The best order of 4 unequal parallel dipoles in a linear harmonic trap

4 classical particles move on the x axis: 2 of kind A (moment q = 1, trap energy 1.5x²), 1 of kind B (moment q = 1, trap energy 2x²) and 1 of kind C (moment q = 3, trap energy x²). A pair at distance r adds qq′/r³. Find the order in the ground state, and enclose its energy E₀.

Bounds, including the cost of other orders, are rounded outwards (lower ones down, upper ones up), and the closest rival's energy down and its slack up. Percentages come from the printed bounds.

Clusters first. Write each trap energy as kx²/2. The k total 12, so Lagrange's identity bounds the trap energy below by Σ_pairs kk′r²/24, and each pair can be minimized alone.
pair | number | energy | best r | minimum
AA | 1 | (3/8)r² + 1/r³ | 1.32 | 1.0882
AB | 2 | (1/2)r² + 1/r³ | 1.246 | 1.2932
AC | 2 | (1/4)r² + 3/r³ | 1.783 | 1.3240
BC | 1 | (1/3)r² + 3/r³ | 1.683 | 1.5735
So E₀ ≥ 7.89. The sum of a triple's three such pair energies has the minimum (certified as below) ABA 4.592 (×1), AAC 4.516 (×1), ABC 4.847 (×2). Each pair lies in 2 triples, and dividing the total by 2 gives E₀ ≥ 9.40.

In a fixed order each pair energy is convex in x′ − x, so it lies above its tangent at trial positions, a constant force 3qq′/r⁴. The particles then decouple. With G the net force on one from the others, minimizing kx²/2 − Gx gives E ≥ E_trial − Σ (kx − G)²/(2k) for that whole order. Take ABAC at −1.31, −0.35, 0.55, 1.84. For each later particle, a row gives the distance, the pair energy and the force on that particle.
A₁ | 0.96, 1.13028, 3.532 | 1.86, 0.1554, 0.251 | 3.15, 0.09598, 0.091
B₂ | 0.9, 1.37174, 4.572 | 2.19, 0.28562, 0.391
A₃ | 1.29, 1.3975, 3.25
particle | G | kx | slack
A₁ | −3.874 | −3.93 | 0.00052
B₂ | −1.431 | −1.4 | 0.00012
A₃ | 1.573 | 1.65 | 0.00099
C₄ | 3.732 | 3.68 | 0.00068
The rows' pair energies sum to 1.38166 + 1.65736 + 1.3975, and the trap adds 6.65850. The minimum for ABAC is therefore in [11.0927, 11.0951].

trial for ABAC | lower | upper | gap/E₀
equal spacing 1.1 from −1.45, matched to the equilibrium | 2.4 | 11.9 | 86%
equilibrium rounded to 0.1 | 10.75 | 11.14 | 3.5%
equilibrium rounded to 0.01 | 11.0927 | 11.0951 | 0.022%
equilibrium rounded to 0.001 | 11.094785 | 11.094810 | 0.00023%
Measured from the final upper bound, the cluster bounds leave 29% and 15%.

The closest rival, AABC, taken at −1.37, −0.43, 0.47, 1.77, has the unbalanced forces −0.0868, 0.1758, −0.1969, 0.0879, so it can't go below its energy less its slack, 11.1477 − 0.0132 = 11.1345. Certifying all 6 orders (up to reflection) at their equilibria, in interval arithmetic, took under 0.01 s.
rank | order | spacings | E, at least
1 | ABAC | 0.96, 0.90, 1.29 | 11.094807
2 | AABC | 0.94, 0.90, 1.31 | 11.1469
3 | BAAC | 0.91, 0.89, 1.29 | 11.823
4 | ABCA | 0.94, 1.12, 1.15 | 14.46
5 | ACAB | 1.14, 1.11, 0.89 | 15.32
6 | AACB | 0.92, 1.10, 1.11 | 15.61
The first equilibrium's energy is at most 11.094808. So 11.094807 ≤ E₀ ≤ 11.094808, and the ground state is ABAC. Any inequivalent order costs at least 0.052 more, about 0.47% of E₀.